Zero-point energy of FBS with the exact kinetic energy

In FBS, let ρ₁ and ρ₂ be the vectors from the central B to F and S, in units of 1.282 and 1.611 Å, and θ the angle between them. Put uᵢ = 1/|ρᵢ|, zᵢ = 1 − uᵢ and d = cos θ + 1. With the commonest isotopes and the centre of mass removed, in cm⁻¹,

H = −0.5399∇₁² − 0.2032∇₂² − (0.9652∇₁ + 0.7681∇₂)² + V₁ + V₂ + (0.5399u₁² + 0.2032u₂²)(31100d + 11200d²) + W,
V₁ = 345000z₁² − 212000z₁³ + 900000z₁⁶,
V₂ = 455000z₂² − 414000z₂³ + 6000000z₂⁶,
W = 48000z₁z₂.

The potential was fitted to B3LYP/def2-TZVPP gradients near equilibrium, except for the sixth powers, which were added to keep each Vᵢ above most of its quadratic term. The rounded numbers define H. Bound the lowest of its levels E₀ ≤ E₁ ≤ … with zero angular momentum. All claims are about this model, not about experiment.

Bounds, including any figure marked "at least", are rounded outwards (lower ones down, upper ones up), and the coefficients of inequalities in the safe direction. Gaps and percentages come from the printed bounds.

Three steps lead to a solvable operator below H. The term with the sum of gradients is the central B atom's kinetic energy, which is nonnegative and is dropped. By Sturm's theorem V₁ ≥ 283000z₁² and V₂ ≥ 374000z₂². And completing squares, 48000z₁z₂ ≥ −17500z₁² − 33000z₂².

At zero angular momentum ψ depends only on the lengths ρᵢ and on c = cos θ, and on ρ₁ρ₂ψ each −∇ᵢ² acts as −∂²/∂ρᵢ² + uᵢ²L², with L² = −∂_c(1 − c²)∂_c. What is left therefore separates, since both bonds see the same angular operator L² + 31100d + 11200d². Its lowest levels λ are at least 249.25, 749.19 and 1250.24, as found in Legendre polynomials with the potential among high degrees replaced by its minimum.

Each bond is then a Kratzer problem k(−∂²/∂ρ² + λu²) + Dz², with levels D(1 − g/n²) for g = D/k and n = v + ½ + √(g + λ + ¼), v = 0, 1, …. For B–F, k = 0.5399 and D = 283000 − 17500 = 265500, so g ≈ 491758 and the lowest has n − √g ≈ 0.677873 and an energy of at least 512.55. For B–S, k = 0.2032 and D = 374000 − 33000 = 341000, so g ≈ 1678150 and the lowest has n − √g ≈ 0.596296 and an energy of at least 313.71. Adding the two bonds' energies at the same λ, for quanta (v₁, v₂, angular), gives E₀ ≥ 826.26 from (0, 0, 0), E₁ ≥ 1196.46 from (0, 0, 1), E₂ ≥ 1351.39 from (0, 1, 0) and E₃ ≥ 1566.88 from (0, 0, 2) (400 ms).

That bound on E₀ is 792 under the best upper bound below, or 49% of E₀. In the best trial state below (uncertified), the central atom's kinetic energy accounts for 501 of it, the lowered stretching curves for 109 and the cross terms for 23; the other 159 is gained by relaxing the state.

Temple's inequality needs a bound on E₁ above E₀ ≈ 1618.5, and 1196.46 is below it. Call the separable operator H₀. The levels of H₀ + t(H − H₀) rise with t, so a lower bound at one t holds at all larger t, and for H. If at some t a level's Ritz value is under the known bound on the next, Lehmann's method bounds that level and all lower ones from below. Starting from the separable state (0, 2, 1), with 520 functions (28 s):

t | known | Ritz value of the level beneath, at this t | new bounds
0.02 | E₁₁ ≥ 2245.04 | 2159.8 | E₁₀ ≥ 2159.7, E₉ ≥ 2159.4
0.06 | E₉ ≥ 2159.4 | 2130.9 | E₈ ≥ 2130.9, E₇ ≥ 2107.8
0.08 | E₇ ≥ 2107.8 | 2068.5 | E₆ ≥ 2068.4
0.14 | E₆ ≥ 2068.4 | 2041.1 | E₅ ≥ 2041
0.18 | E₅ ≥ 2041 | 1982.6 | E₄ ≥ 1982.6, E₃ ≥ 1930.4
0.42 | E₃ ≥ 1930.4 | 1888.5 | E₂ ≥ 1888.4
0.46 | E₂ ≥ 1888.4 | 1862.9 | E₁ ≥ 1862.9

Now take ρ₁^484.9 exp(−484ρ₁) ρ₂^757.9 exp(−757ρ₂) (1 − cos θ)^112 times a polynomial in ρ₁, ρ₂ and cos θ. All integrals are rational multiples of its norm (3.3 s). The Ritz energy ε is an upper bound, and with E₁ ≥ 1862.9 and the variance σ², Temple's lower bound is ε − σ²/(1862.9 − ε), provided that the denominator is positive.

degree | functions | ε | σ² | Temple's bound | gap/E₀
0 | 1 | 1725 | 235400 | 17 | 106%
2 | 10 | 1630 | 37670 | 1468 | 10%
4 | 35 | 1620 | 5441 | 1597 | 1.4%
6 | 84 | 1618.7 | 744.2 | 1615.5 | 0.20%
8 | 165 | 1618.53 | 101.9 | 1618.10 | 0.027%
10 | 286 | 1618.507 | 14.09 | 1618.449 | 0.0036%

So 1618.449 ≤ E₀ ≤ 1618.507 for FBS. The harmonic frequencies of this H are 1665.85, 746.23, 416.18 and 416.18, and half their sum, 1622.22, is too high by at least 3.7. The best state has ⟨z₁⟩ = 0.00347, ⟨z₂⟩ = 0.00216 and ⟨d⟩ = 0.0089, uncertified.

Gaps and ratios use the printed bounds unless stated. Intermediate decimals and uncertified values are each rounded from full precision, but the half sum and the gain from relaxing use the printed ones. The final lower bound is the row of degree 10.